Free energy of the spin-½ Ising model in a tilted field on the sodalite net with two types of bond at T = 3/2

The infinite sodalite net has sites A to F in each cell (x,y,z). With a bare letter meaning cell 0, the bonds of type 1 are the translates of A–C, A–D(1,0,0), B–C(0,1,0), B–D, C–E, C–F(1,0,0), D–E(0,1,0) and D–F; those of type 2 are the translates of A–B, A–E(0,0,−1), B–F(0,0,−1) and E–F. Each site has Pauli matrices X, Y, Z, and H is the sum of −ZᵢZⱼ over bonds of type 1, (1/2) ZᵢZⱼ over bonds of type 2 and −2 Xᵢ − 2 Zᵢ over sites. Bound f = −T ln tr e^(−H/T) per site.

Bounds are rounded outwards (lower ones down, upper ones up). Gaps and their scale Δ come from the printed numbers, and Δ is rounded up.

Cover the lattice with copies of a tile of N sites. The product of their Gibbs states gives Nf ≤ −T ln tr e^(−H_tile/T) + ⟨cut bonds⟩ (Gibbs–Bogoliubov).

The tile 1 = A(−1,0,0), 2 = C(−1,0,0), 3 = B, 4 = D, 5 = F, 6 = E(0,1,0) has the trace e^(14.015) + e^(9.34) + e^(9.30) + e^(8.76) + e^(8.38) + … ≈ 1.259×10⁶, and the cut bonds add 0.007, so f ≤ −3.5102.

Now order the sites by z, then y, then x, then letter. Give each a shield, a few earlier sites, and let h be its bonds to earlier sites plus its field. By strong subadditivity, f is at least the mean over sites of ⟨h⟩ − T[S(site and shield) − S(shield)]. Each term alone is at least −T ln λmax(R), where R is e^(−h/T) traced over the site.
A has the earlier neighbour E(0,0,−1), and R has eigenvalues 5.483, 8.570. Its shield then grows by B(0,−1,0), F(0,0,−1).
B has the earlier neighbours A, F(0,0,−1), and R has eigenvalues 4.665, 6.742 (×2), 11.15. Its shield then grows by A(−1,0,0).
C has the earlier neighbours A, B(0,−1,0), and R has eigenvalues 4.057, 6.742 (×2), 19.77. Its shield then grows by D(0,−1,0).
D has the earlier neighbours B, A(−1,0,0), and R has eigenvalues 4.057, 6.742 (×2), 19.77. Its shield then grows by C(−1,0,0).
E has the earlier neighbours C, D(0,−1,0), and R has eigenvalues 4.057, 6.742 (×2), 19.77. Its shield then grows by D.
F has the earlier neighbours E, D, C(−1,0,0), and R has eigenvalues 4.206 (×2), 5.483 (×2), 8.570 (×2), 14.76, 26.69.
So −(1/4) ln(8.570 × 11.15 × 19.77 × 19.77 × 19.77 × 26.69) gives f ≥ −4.20. The Markov entropy decomposition instead minimizes that mean over density matrices that agree wherever their images under H's symmetries overlap, with shields grown to k sites. Its gap to the best tiling's f ≤ −3.5102 is given relative to Δ = 2.49, the most that the best lower bound lets f lie below −T ln 2.
k | unknown averages | f ≥ | gap/Δ | time
1 | 112 | −3.5323 | 0.89% | 0.2 s
2 | 130 | −3.5304 | 0.81% | 0.2 s
3 | 443 | −3.5297 | 0.78% | 0.8 s

These are some uncertified averages in the density matrices that attain those bounds, with a dash where none of them holds the sites.
average | k = 1 | k = 2 | k = 3
⟨ZZ⟩ on A, C | 0.763 | 0.763 | 0.764
⟨ZZ⟩ on A, B | 0.642 | 0.650 | 0.654
⟨X⟩ on A | 0.546 | 0.546 | 0.546
⟨Z⟩ on A | 0.808 | 0.812 | 0.814
⟨X⟩ on C | 0.368 | 0.367 | 0.366
⟨Z⟩ on C | 0.917 | 0.923 | 0.925
⟨ZZ⟩ on A, B(0,−1,0) | 0.714 | 0.666 | 0.665
⟨ZZ⟩ on E(0,0,−1), B(0,−1,0) | – | 0.642 | 0.649
⟨ZZ⟩ on A, F(0,0,−1) | 0.708 | 0.707 | 0.664

For comparison, the high-temperature series −T ln 2 − (19/4)T⁻¹ − 4T⁻² + (53/48)T⁻³ is no bound. It is set beside the bounds on f here.
T | k = 2 ≥ | tiles ≤ | series
6 | −5.065 | −4.996 | −5.057
3 | −3.757 | −3.708 | −4.066
3/2 | −3.531 | −3.510 | −5.657
3/4 | −3.522 | −3.502 | −11.347
3/8 | −3.522 | −3.502 | −20.433